Cutting planes from counting electrons and coupling spins: 6 electrons in 6 orbitals of ZnFH with its Zn–F bond stretched to 3.15 Å

ZnFH, bent to 120°, with its Zn–F bond stretched from 1.76 to 3.15 Å. It lies in the xy plane. Bond lengths in Å: Zn–H 1.58. We keep 6 electrons in 6 atom-centred combinations of RHF/def2-SVP orbitals, and freeze the other 34. They are 1 = s(Zn), 2 = s(H), 3 = pz(F), 4 = p(F), 5 = pz(Zn), 6 = sp(Zn).

H = Σ h_pq E_pq + ½ Σ (pq|rs)(E_pq E_rs − δ_qr E_ps), where E_pq = a_p†a_q + b_p†b_q, and a and b annihilate up and down electrons. Our bounds are for this finite model, defined by these rounded integrals, with h_pq = h_qp, (pq|rs) = (qp|rs) = (rs|pq) and all others zero. All energies are in millihartree.
h11 = −1251, h22 = −1394, h33 = −2910, h44 = −2871, h55 = −1142, h66 = −1298, h12 = −255, h14 = 13, h16 = −151, h24 = −19, h26 = 56, h35 = 20, h46 = −30
(11|11) = 390, (11|22) = 373, (11|33) = 147, (11|44) = 153, (11|55) = 337, (11|66) = 311, (22|22) = 873, (22|33) = 126, (22|44) = 130, (22|55) = 269, (22|66) = 252, (33|33) = 874, (33|44) = 770, (33|55) = 161, (33|66) = 221, (44|44) = 836, (44|55) = 166, (44|66) = 230, (55|55) = 363, (55|66) = 313, (66|66) = 370
(12|12) = 13, (14|14) = 1, (15|15) = 69, (16|16) = 50, (25|25) = 2, (26|26) = 3, (34|34) = 42, (36|36) = 2, (45|45) = 1, (46|46) = 6, (56|56) = 26
(11|12) = 4, (11|14) = 5, (11|16) = −16, (11|26) = −3, (11|46) = 3, (22|12) = −42, (22|14) = 10, (22|16) = −29, (22|24) = −2, (22|46) = 2, (33|12) = −1, (33|14) = 1, (33|16) = 26, (33|24) = 1, (33|26) = 5, (33|35) = −10, (33|46) = 25, (44|12) = −1, (44|14) = 1, (44|16) = 27, (44|24) = 1, (44|26) = 5, (44|35) = −9, (44|46) = 27, (55|12) = 1, (55|14) = 2, (55|16) = 6, (55|26) = 2, (55|46) = −1, (66|12) = 1, (66|14) = 2, (66|16) = 28, (66|24) = −1, (66|26) = 4, (66|46) = −5
(12|16) = −1, (12|24) = 1, (12|26) = −3, (14|16) = 4, (15|25) = 1, (15|34) = −1, (15|36) = 1, (15|45) = −1, (15|56) = 14, (16|26) = 2, (16|46) = −3, (26|46) = −1, (34|36) = 2, (34|56) = −1, (35|46) = −1, (36|56) = 1

How far can a lower bound on the energy E of the lowest singlet be raised by linear inequalities that can be derived by hand, with no new matrix conditions? The variational 2-RDM (two-electron reduced density matrix) lower bound, or bootstrap, is a semidefinite program. Its unknowns are the one- and two-body moments (expectation values), and it minimizes ⟨H⟩ under conditions that the true state meets. The moments that it finds, the minimizer, need not be those of any state. They can be taken real, and averaged over spin rotations and the changes of orbitals' signs that leave H unchanged. We start with the sum rules ⟨N⟩ = 6, ⟨E_pq N⟩ = 6⟨E_pq⟩ and ⟨S²⟩ = 0, and with ⟨O†O⟩ ≥ 0 for every O that removes two electrons (the P condition), adds two (Q) or moves one (G). At each step we try several further conditions, and keep the cheapest that gains at least half as much as the best.

For orbital 1, say, n1 = E11, m1 = 2 − n1, q1 = n1 − 1, S1 is its spin, and z1, s1 and d1 project on zero, single and double occupation. A configuration lists the number of electrons in each orbital. The upper bound comes from a truncated configuration-interaction (CI) trial state, here multireference CISD (up to two electrons moved from 112200, 022200 or 202200), at −8491.141. Its main configurations, with their weights rounded down, are 112200 48.4%, 022200 17.5%, 202200 13.0%, 112101 10.0%, 022101 3.9%, 202101 2.5%. We build several such states with the help of full CI, which is affordable here, and pick one with a small error. Full CI also guides the search, by showing how much is left to gain. Numbers are computed in floating point unless they are called proved. Proved bounds are rounded outwards. Unproved energies and gains can be off by 1 in their last digit, as we round them so that they add up. Working uses the printed numbers, an expectation value given without working uses the unrounded moments, and a 0 may be a small number rounded.

Step 1. P, Q and G give −8492.419, which leaves a gap of 1.278. We show a few of the moments, rounded, in units of 10⁻⁵. We mostly pick ones that differ a lot from the trial state's, or that a test below depends on.
moment | meaning | trial state | minimizer
d5 | pz(Zn) doubly occupied | 119 | 280
S1·S6 | spin correlation of s(Zn) and sp(Zn) | −38 | −299
S2·S4 | spin correlation of s(H) and p(F) | −1835 | −2407
S2·S6 | spin correlation of s(H) and sp(Zn) | −9 | 388
S3·S5 | spin correlation of pz(F) and pz(Zn) | −143 | −247
S4·S6 | spin correlation of p(F) and sp(Zn) | −12439 | −12762
E61 | an electron from s(Zn) to sp(Zn) | 4790 | 5208
Against the trial state, the minimizer changes the terms of H that move no electrons by +1.79. Among the others, it saves most on moving an electron from s(Zn) to sp(Zn) (−1.12), then a pair from s(Zn) to pz(Zn) (−1.00), then a pair from s(Zn) to sp(Zn) (−0.43).

To find the numbered tests, we scan thousands of simple inequalities at the minimizer, and pick a few that it breaks, favouring short ones with a large estimated gain. For contrast, we sometimes add one that it meets.

(1) W = 2 S3·S5 + S4·S5 vanishes unless pz(Zn) has an unpaired electron. If only orbital 3 has one too, W ≥ −3/2, and if only 4 has, W ≥ −¾. If both have, W is ¾ in the quartet and −¾ ± ½√3 in the doublets. So, rounding down, W ≥ −(13/8) s5.
⟨(13/8) s5 + 2 S3·S5 + S4·S5⟩ = (13/8)(302) + 2(−247) + (−49) ≈ −52, which is impossible. The trial state gives 27.4. Mixing in 52/79.4 ≈ 65% of the trial state would repair it, so alone it can close at most that much of the gap.

(2) An odd number of electrons in pz(F) and p(F) leaves a net spin. With Y = m3 + m4 − 1 and T = 2 S1 + 2 S2 + S3 + S4, Y + 2Tz is odd, so its square is at least 1, and averaging over rotations gives 3Y² + 4T² ≥ 3.
⟨Y²⟩ = ⟨1 − m3 − m4 + 2 z3 + 2 z4 + 2 m3m4⟩ = 100000 − 456 − 21492 + 2(1) + 2(22) + 2(3) = 78104
⟨T²⟩ = ⟨3 s1 + 3 s2 + ¾ s3 + ¾ s4 + 8 S1·S2 + 4 S1·S3 + 4 S1·S4 + 4 S2·S3 + 4 S2·S4 + 2 S3·S4⟩ = 3(59972) + 3(61095) + ¾(453) + ¾(21449) + 8(−43801) + 4(−78) + 4(−867) + 4(19) + 4(−2407) + 2(−1) = 15885.5
⟨3Y² + 4T² − 3⟩ = 3(78104) + 4(15885.5) − 300000 = −2146, which is impossible. The trial state gives 779. So alone it can close at most 2146/2925 ≈ 73% of the gap.

(3) The spin of p(F) can couple to sp(Zn) only while that holds one electron, and S4·S6 is −¾ in a singlet and ¼ in a triplet. So S4·S6 ≥ −¾ s6.
⟨¾ s6 + S4·S6⟩ = ¾(16911) + (−12762) ≈ −79, which is impossible. The trial state gives 47. So alone it can close at most 79/126 ≈ 63% of the gap.

(4) X = 2 m3 + m4 − n5 takes integer values, so X² ≥ X.
⟨X⟩ = ⟨2 m3 + m4 − n5⟩ = 2(456) + 21492 − 862 = 21542
⟨X²⟩ = ⟨4 m3 + m4 + n5 + 8 z3 + 2 z4 + 2 d5 + 4 m3m4 − 4 m3n5 − 2 m4n5⟩ = 4(456) + 21492 + 862 + 8(1) + 2(22) + 2(280) + 4(3) − 4(541) − 2(506) = 21626
⟨½X(X − 1)⟩ = ½(21626) − ½(21542) = 42, so it holds. The trial state gives 289.

A condition's cost is its number of Lagrange multipliers: one for an equation or inequality, and r(r + 1)/2 for each spin block with r rows, which makes 2034 for P, Q and G. Its gain is the rise in the bound when we add it and solve again.
condition | cost | gain
(1) alone | 1 | 0.033
(2) alone | 1 | 0.135
(3) alone | 1 | 0.062
(1), (2) and (3) | 3 | 0.146
(3) for every choice of orbitals | 30 | 0.073
(4) for every choice of orbitals | 60 | 0.000
(1) for every choice of orbitals | 120 | 0.033
We keep (2) alone, and the gap falls to 1.143.

Step 2. The unit is now 10⁻⁴.
moment | meaning | trial state | minimizer
d5 | pz(Zn) doubly occupied | 12 | 24
S1·S6 | spin correlation of s(Zn) and sp(Zn) | −4 | −32
S2·S6 | spin correlation of s(H) and sp(Zn) | −1 | 30
S3·S5 | spin correlation of pz(F) and pz(Zn) | −14 | −22
E51² | a pair from s(Zn) to pz(Zn) | −254 | −381

(5) An odd number of electrons in pz(F) and p(F) leaves a net spin. With Y = m3 + m4 − 1 and T = S3 + S4 + 2 S5, Y + 2Tz is odd, so 3Y² + 4T² ≥ 3.
⟨Y²⟩ = ⟨1 − m3 − m4 + 2 z3 + 2 z4 + 2 m3m4⟩ = 10000 − 43 − 2131 + 2(0) + 2(3) + 2(0) = 7832
⟨T²⟩ = ⟨¾ s3 + ¾ s4 + 3 s5 + 2 S3·S4 + 4 S3·S5 + 4 S4·S5⟩ = ¾(42) + ¾(2125) + 3(30) + 2(0) + 4(−22) + 4(−7) ≈ 1599
⟨3Y² + 4T² − 3⟩ = 3(7832) + 4(1599) − 30000 = −108, which is impossible. The trial state gives 2.8.

A triangle inequality says that the probabilities of an occupation pattern on three spin orbitals and of its opposite have a nonnegative sum.
condition | cost | gain
(5) alone | 1 | 0.051
(3) alone | 1 | 0.002
(3) for every choice of orbitals | 30 | 0.002
(5) for every choice of orbitals | 60 | 0.062
all triangle inequalities | 440 | 0.002
The last addition has cut the gain of (3) from 0.062 to 0.002. We keep (5) alone, and the gap falls to 1.092.

Step 3.
moment | meaning | trial state | minimizer
q1n6 | excess electrons in s(Zn) times electrons in sp(Zn) | −146 | −194
S1·S6 | spin correlation of s(Zn) and sp(Zn) | −4 | −31
S2·S6 | spin correlation of s(H) and sp(Zn) | −1 | 33
E61 | an electron from s(Zn) to sp(Zn) | 479 | 504
E51² | a pair from s(Zn) to pz(Zn) | −254 | −378

(6) An odd number of electrons in s(Zn), s(H), pz(Zn) and sp(Zn) leaves a net spin. With Y = q1 + q2 + n5 + n6 − 1 and T = S1 + S2 + S5 − S6, Y + 2Tz is odd, so 3Y² + 4T² ≥ 3.
⟨Y²⟩ = ⟨3 − 2 q1 − 2 q2 − n5 − n6 − s1 − s2 + 2 d5 + 2 d6 + 2 q1q2 + 2 q1n5 + 2 q1n6 + 2 q2n5 + 2 q2n6 + 2 n5n6⟩ = 30000 − 2(−328) − 2(707) − 74 − 1710 − 6012 − 6111 + 2(24) + 2(11) + 2(−3704) + 2(−34) + 2(−194) + 2(−23) + 2(148) + 2(27) = 7845
⟨T²⟩ = ⟨¾ s1 + ¾ s2 + ¾ s5 + ¾ s6 + 2 S1·S2 + 2 S1·S5 − 2 S1·S6 + 2 S2·S5 − 2 S2·S6 − 2 S5·S6⟩ = ¾(6012) + ¾(6111) + ¾(27) + ¾(1689) + 2(−4382) + 2(5) − 2(−31) + 2(−6) − 2(33) − 2(2) ≈ 1605
⟨3Y² + 4T² − 3⟩ = 3(7845) + 4(1605) − 30000 = −45, which is impossible. The trial state gives 74. So alone it can close at most 45/119 ≈ 38% of the gap.

(7) An orbital that is empty or doubly occupied acts as a spin ½ (Anderson's pseudospin), which adding a pair flips. W = ¼[(n5 − 1)(n6 − 1) + (E56² + E65²)] is a product of the pseudospins of pz(Zn) and sp(Zn). It is ¼ or −¾ if neither is singly occupied, and otherwise 0. So W ≤ ¼(1 − s6).
⟨¼(1 − s6) − W⟩ = ⟨¼ n5 + ½ d6 − ¼ n5n6 − ½ E65²⟩ = ¼(74) + ½(11) − ¼(27) − ½(29) = 2.75, so it holds. The trial state gives 5.7.

condition | cost | gain
(6) alone | 1 | 0.011
(7) for every choice of orbitals | 30 | 0.000
(3) for every choice of orbitals | 30 | 0.003
all triangle inequalities | 440 | 0.003
We keep (6) alone, and the gap falls to 1.081.

Step 4. The unit is now 10⁻⁵.
moment | meaning | trial state | minimizer
d5 | pz(Zn) doubly occupied | 119 | 231
S1·S6 | spin correlation of s(Zn) and sp(Zn) | −38 | −299
S2·S6 | spin correlation of s(H) and sp(Zn) | −9 | 299
S3·S5 | spin correlation of pz(F) and pz(Zn) | −143 | −193
E51² | a pair from s(Zn) to pz(Zn) | −2540 | −3734
Against the trial state, the minimizer changes the terms of H that move no electrons by +1.25. Among the others, it saves most on moving a pair from s(Zn) to pz(Zn) (−0.82), then an electron from s(Zn) to sp(Zn) (−0.60), then an electron from p(F) to s(Zn) (−0.37).

(8) W = 5 S3·S5 − 3 S1·S5 vanishes unless pz(Zn) has an unpaired electron. If only orbital 3 has one too, W ≥ −15/4, and if only 1 has, W ≥ −¾. If both have, W is ½ in the quartet and −4 or 3 in the doublets. So W ≥ −4 s5.
⟨4 s5 + 5 S3·S5 − 3 S1·S5⟩ = 4(236) + 5(−193) − 3(45) = −156, which is impossible. The trial state gives 32. So alone it can close at most 156/188 ≈ 83% of the gap.

(9) The spin of pz(F) can couple to pz(Zn) only while that holds one electron. So S3·S5 ≥ −¾ s5.
⟨¾ s5 + S3·S5⟩ = ¾(236) + (−193) = −16, which is impossible. The trial state gives 1.7.

condition | cost | gain
(8) alone | 1 | 0.014
(9) alone | 1 | 0.005
(8) and (9) | 2 | 0.014
(9) for every choice of orbitals | 30 | 0.005
(3) for every choice of orbitals | 30 | 0.005
(8) for every choice of orbitals | 120 | 0.014
all triangle inequalities | 440 | 0.005
We keep (8) alone, and the gap falls to 1.067.

One more scan finds no promising inequality that differs much from the earlier tests, so we stop.

Erdahl's T1 condition is ⟨O†O + OO†⟩ ≥ 0 for any sum O of products of three annihilators. The three-body terms cancel. T2 is like T1, but for products of a creator followed by two annihilators. T2′ extends T2 by letting each of its two squares add its own single annihilators, on any of the same orbitals, to O.
These four additions cost 4, and close 17% of the gap. Leaving out each addition in turn would lose 0.021, 0.050, 0.023 and 0.014. For comparison, P, Q and G would leave 0.325 with all of T1 at a cost of 2695, or 0.186 with all of T2′ at a cost of 30201. On top of all of T2′, our inequalities would add next to nothing.

For the conditions that we kept, the Lagrange multipliers write H as a constant plus terms with nonnegative expectation values (a sum-of-squares certificate, too long to print). Rounding them and the trial state, checking in exact arithmetic and rounding the result outwards proves −8492.209 ≤ E ≤ −8491.141.
Evaluating the certificate in the trial state shows where the remaining gap is, rounded so as to add up: 0.268 in P, 0.208 in Q, 0.493 in G, 0.038 in (2), 0.002 in (5), 0.053 in (6) and 0.005 in (8). Full CI gives −8491.325, so 0.184 of the gap is the trial state's own error.